A sum of squares for free fermions on an open chain of four sites

The c are fermion operators, and n = c†c. There are N particles. Enclose the lowest eigenvalue E₀ of
  (a) H = 4n₂ + 4n₃ − (c†₁c₂ + c†₂c₃ + c†₃c₄ + h.c.); N = 2
  (b) H = −2n₂ − 2n₃ − (c†₁c₂ + c†₂c₃ + c†₃c₄ + h.c.); N = 2
  (c) H = n₂ + n₃ − (3c†₁c₂ + 3c†₂c₃ + 3c†₃c₄ + h.c.); N = 2

Bounds are rounded outwards (lower ones down, upper ones up). Unless stated otherwise, percentages come from the rounded numbers as printed.

(a) The aim is to write the energy as a constant plus squares A†A, whose means cannot be negative. H is unchanged by complex conjugation and the site permutation (1 4)(2 3). Average the ground state over the group that these generate, and write ≃ between operators that then have equal means. Then H ≃ 8n₂ − 4c†₁c₂ − 2c†₂c₃. Take
  A₁ = 2c₁ − 9c₂ + c₃
    A₁†A₁ = 4n₁ + 81n₂ + n₃ − (18c†₁c₂ − 2c†₁c₃ + 9c†₂c₃ + h.c.) ≃ 4n₁ + 82n₂ − 36c†₁c₂ + 4c†₁c₃ − 18c†₂c₃
  A₂ = 2c†₁ + c†₂ + c†₃
    A₂†A₂ = 6 − 4n₁ − n₂ − n₃ − (2c†₁c₂ + 2c†₁c₃ + c†₂c₃ + h.c.) ≃ 6 − 4n₁ − 2n₂ − 4c†₁c₂ − 4c†₁c₃ − 2c†₂c₃
Let W = A₁†A₁ + A₂†A₂, and compare it with the energy term by term:
operator | coefficient in W | in 10H
c†₁c₂ | −36 − 4 = −40 | −40
c†₂c₃ | −18 − 2 = −20 | −20
n₂ | 82 − 2 = 80 | 80
n₁ | 4 − 4 = 0 | 0
c†₁c₃ | 4 − 4 = 0 | 0
1 | 6 | 0
So 10H ≃ W − 6. As ⟨W⟩ ≥ 0, E₀ ≥ −3/5 = −0.6.

For an upper bound, take the product (unnormalized; a ket lists its sites' occupations, and its own creation operators stand in the order of those sites):
  4|10⟩ + |01⟩ on sites 1 and 2, with ⟨c†₁c₂⟩ = 4/17, ⟨n₂⟩ = 1/17
  |10⟩ + 4|01⟩ on sites 3 and 4, with ⟨c†₃c₄⟩ = 4/17, ⟨n₃⟩ = 1/17
The blocks are created one after another. Between two of them, hopping has mean 0, and densities are independent. This gives −4·(4/17) = −16/17 from the hopping and 8·(1/17) = 8/17 from the site terms. So ⟨H⟩ = −8/17 ≤ −0.4705.

Hence −0.6 ≤ E₀ ≤ −0.4705, a gap of 14% of the energy that the trial state gains by hopping (0.941). Numerically (uncertified) E₀ ≈ −0.4954, so the lower bound has 81% of the slack. Of the unrounded lower bound's slack in the ground state, in shares rounded to add up, the squares in turn hold 8%, 92%.

(b) Average as before. Then H ≃ −4n₂ − 4c†₁c₂ − 2c†₂c₃. Take
  A₁ = c₂ − c₃ + 2c₄
    A₁†A₁ = n₂ + n₃ + 4n₄ − (c†₂c₃ − 2c†₂c₄ + 2c†₃c₄ + h.c.) ≃ 4n₁ + 2n₂ − 4c†₁c₂ + 4c†₁c₃ − 2c†₂c₃
  A₂ = c†₂ + 5c†₃ + 2c†₄
    A₂†A₂ = 30 − n₂ − 25n₃ − 4n₄ − (5c†₂c₃ + 2c†₂c₄ + 10c†₃c₄ + h.c.) ≃ 30 − 4n₁ − 26n₂ − 20c†₁c₂ − 4c†₁c₃ − 10c†₂c₃
Let W = A₁†A₁ + A₂†A₂:
operator | in W | in 6H
c†₁c₂ | −4 − 20 = −24 | −24
c†₂c₃ | −2 − 10 = −12 | −12
n₂ | 2 − 26 = −24 | −24
c†₁c₃ | 4 − 4 = 0 | 0
n₁ | 4 − 4 = 0 | 0
1 | 30 | 0
So 6H ≃ W − 30. Thus E₀ ≥ −5.

For an upper bound, take the state:
  |1100⟩ + 3|1010⟩ + |1001⟩ + 6|0110⟩ + 3|0101⟩ + |0011⟩ on sites 1, 2, 3 and 4, with ⟨c†₁c₂⟩ = ⟨c†₃c₄⟩ = 7/19, ⟨c†₂c₃⟩ = 2/19, ⟨n₂⟩ = ⟨n₃⟩ = 46/57
This gives −4·(7/19) − 2·(2/19) = −32/19 from the hopping and −4·(46/57) = −184/57 from the site terms. So ⟨H⟩ = −280/57 ≤ −4.9122.

Hence −5 ≤ E₀ ≤ −4.9122, a gap of 5.2% of the energy that the trial state gains by hopping (1.684). Numerically E₀ ≈ −4.9208, so the lower bound has 90% of the slack. The squares hold 80%, 20%.

(c) Average as before. Then H ≃ 2n₂ − 12c†₁c₂ − 6c†₂c₃. Take
  A₁ = 6c₁ − 7c₂ + 3c₃
    A₁†A₁ = 36n₁ + 49n₂ + 9n₃ − (42c†₁c₂ − 18c†₁c₃ + 21c†₂c₃ + h.c.) ≃ 36n₁ + 58n₂ − 84c†₁c₂ + 36c†₁c₃ − 42c†₂c₃
  A₂ = 3c†₂ + 5c†₃ + 6c†₄
    A₂†A₂ = 70 − 9n₂ − 25n₃ − 36n₄ − (15c†₂c₃ + 18c†₂c₄ + 30c†₃c₄ + h.c.) ≃ 70 − 36n₁ − 34n₂ − 60c†₁c₂ − 36c†₁c₃ − 30c†₂c₃
Let W = A₁†A₁ + A₂†A₂:
operator | in W | in 12H
c†₁c₂ | −84 − 60 = −144 | −144
c†₂c₃ | −42 − 30 = −72 | −72
n₂ | 58 − 34 = 24 | 24
n₁ | 36 − 36 = 0 | 0
c†₁c₃ | 36 − 36 = 0 | 0
1 | 70 | 0
So 12H ≃ W − 70. Thus E₀ ≥ −35/6 ≥ −5.8334.

For an upper bound, fill the orthogonal orbitals (3, 4, 4, 3) and (−2, −1, 1, 2). Then γᵢⱼ = ⟨c†ᵢcⱼ⟩ is the sum of vᵢvⱼ/|v|² over the orbitals v, so γ₁₁ = γ₄₄ = 29/50, γ₂₂ = γ₃₃ = 21/50, γ₁₂ = γ₃₄ = 11/25, γ₂₃ = 11/50. This gives −12·(11/25) − 6·(11/50) = −33/5 from the hopping and 2·(21/50) = 21/25 from the site terms. So ⟨H⟩ = −5.76.

Hence −5.8334 ≤ E₀ ≤ −5.76, a gap of 1.1% of the energy that the trial state gains by hopping (6.6). Numerically E₀ ≈ −5.7678, so the lower bound has 89% of the slack. The squares hold 25%, 75%.